12 repelling beads joined by 11 springs into a star with arms of 2, 3, 3 and 3 springs

Classical beads a to l move in a plane. Each of the springs ab, bc, cd, de, dg, dj, ef, gh, hi, jk, kl has the energy r²/2, and each of the 66 pairs of beads adds 1/r³, r being their distance. Springs can cross. Enclose the lowest energy E₀.

Bounds are rounded outwards (lower ones down, upper ones up), the best c down, and energies in other dimensions up. Unless stated otherwise, gaps come from the printed bounds.

For any w > 0, 1/r³ ≥ m(w) − wr²/2 with m = (5/2)(w/3)^(3/5), and equality at w = 3/r⁵. Giving each pair a weight w leaves Σ m(w) plus a quadratic form in the positions, with the matrix Ω = L − L(w), where L is the springs' graph Laplacian and L(w) that of the weights. So Ω ⪰ 0 proves E₀ ≥ Σ m(w).

Equal weights. The degrees are 1, 2, 2, 4, 2, 1, 2, 2, 1, 2, 2, 1, and det(λ − L) = λ(λ − 1)(λ − 3)(λ³ − 5λ² + 6λ − 1)²(λ³ − 8λ² + 15λ − 4). Its lowest nonzero root, 0.1981, must cover the eigenvalue 12w of L(w), so w = 0.0165 (rounded down) and E₀ ≥ 7.27.

Paths. There are 11, 13, 15, 15, 9, 3 pairs at graph distances D = 1, 2, 3, 4, 5, 6. Try w = c/D⁵. By Cauchy–Schwarz a pair's r² is at most D times the sum of r² along a shortest path, so it loads each spring there by c/D⁴, shared equally among such paths. The loads, divided by c, are
cd dg dj: 1 + 4/16 + 7/81 + 8/256 + 5/625 + 2/1296 = 1.3772
de: 1 + 4/16 + 6/81 + 6/256 + 3/625 = 1.3523
bc gh jk: 1 + 2/16 + 4/81 + 6/256 + 5/625 + 2/1296 = 1.2074
ef: 1 + 1/16 + 3/81 + 3/256 + 3/625 = 1.1161
ab hi kl: 1 + 1/16 + 1/81 + 3/256 + 3/625 + 2/1296 = 1.0929
Loads up to 1 keep Ω ⪰ 0, so c ≈ 0.7261. The unrounded c gives m ≈ 1.0673, 0.1334, 0.0395, 0.0167, 0.0085, 0.0049 and E₀ ≥ 14.40. Testing Ω directly allows c = 0.8086, for 15.36.

Free weights. E is convex in the Gram matrix of the beads, so its minimum in 11 dimensions is easy to find, and its unrounded distances give the best w, here rounded down.
pairs | D | r | w | m | r in 2D
ab hi kl | 1 | 1.269 | 0.911 | 1.2229 | 1.27
bc gh jk | 1 | 1.302 | 0.801 | 1.1320 | 1.31
cd dg dj | 1 | 1.374 | 0.611 | 0.9623 | 1.39
de | 1 | 1.367 | 0.627 | 0.9773 | 1.38
ef | 1 | 1.278 | 0.878 | 1.1961 | 1.28
ac gi jl | 2 | 2.571 | 0.0267 | 0.1471 | 2.58
bd dh dk | 2 | 2.676 | 0.0218 | 0.1302 | 2.70
ce eg ej | 2 | 2.229 | 0.0545 | 0.2257 | 1.95–2.77
cg cj gj | 2 | 2.254 | 0.0516 | 0.2184 | 1.98–2.78
df | 2 | 2.646 | 0.0231 | 0.1348 | 2.67
ad di dl | 3 | 3.945 | 0.00313 | 0.0406 | 3.97
be eh ek | 3 | 3.367 | 0.00692 | 0.0654 | 3.00–4.08
bg bj ch ck gk hj | 3 | 3.407 | 0.00653 | 0.0632 | 3.05–4.09
cf fg fj | 3 | 3.351 | 0.00709 | 0.0664 | 2.99–4.05
ae ei el | 4 | 4.560 | 0.00152 | 0.0263 | 4.16–5.35
ag aj ci cl gl ij | 4 | 4.609 | 0.00144 | 0.0255 | 4.22–5.36
bf fh fk | 4 | 4.316 | 0.002 | 0.0311 | 3.74–5.36
bh bk hk | 4 | 4.399 | 0.00182 | 0.0294 | 3.86–5.39
af fi fl | 5 | 5.391 | 0.000658 | 0.0159 | 4.71–6.63
ah ak bi bl hl ik | 5 | 5.494 | 0.000599 | 0.0151 | 4.85–6.66
ai al il | 6 | 6.494 | 0.000259 | 0.0091 | 5.70–7.93
Ω has the diagonal 0.052, 0.239, 0.381, 1.442, 0.306, 0.07, 0.381, 0.239, 0.052, 0.381, 0.239, 0.052, and exact elimination finds only the positive pivots 0.05, 0.09, 0.1, 0.247, 0.184, 0.0008, 0.189, 0.1, 0.0004, 0.05, 0.003. So E₀ ≥ 15.89. Weights of 14 digits (0.02 s) give 15.90, and with the best of 150 descents in 2D,
15.90 ≤ E₀ ≤ 16.10.

Relative to the upper bound, the gap is 55% with equal weights, 11% with paths, 4.6% with the best c and 1.2% with free weights. The relaxed optimum spans 3 dimensions (numerically), with Σx² = 33.3, 33.3, 15.1 along its principal axes. The trial has Σx² = 49.9, 32.9. Of the gap, from unrounded values, under 0.1% is the quadratic form Ω, and the tangents lose over 99.9%, led by the rows of ce (29.5%), cg (26.7%) and bg (11.2%). The best energies found in 1D (30.45) and in 3D (15.91) obey the same bound.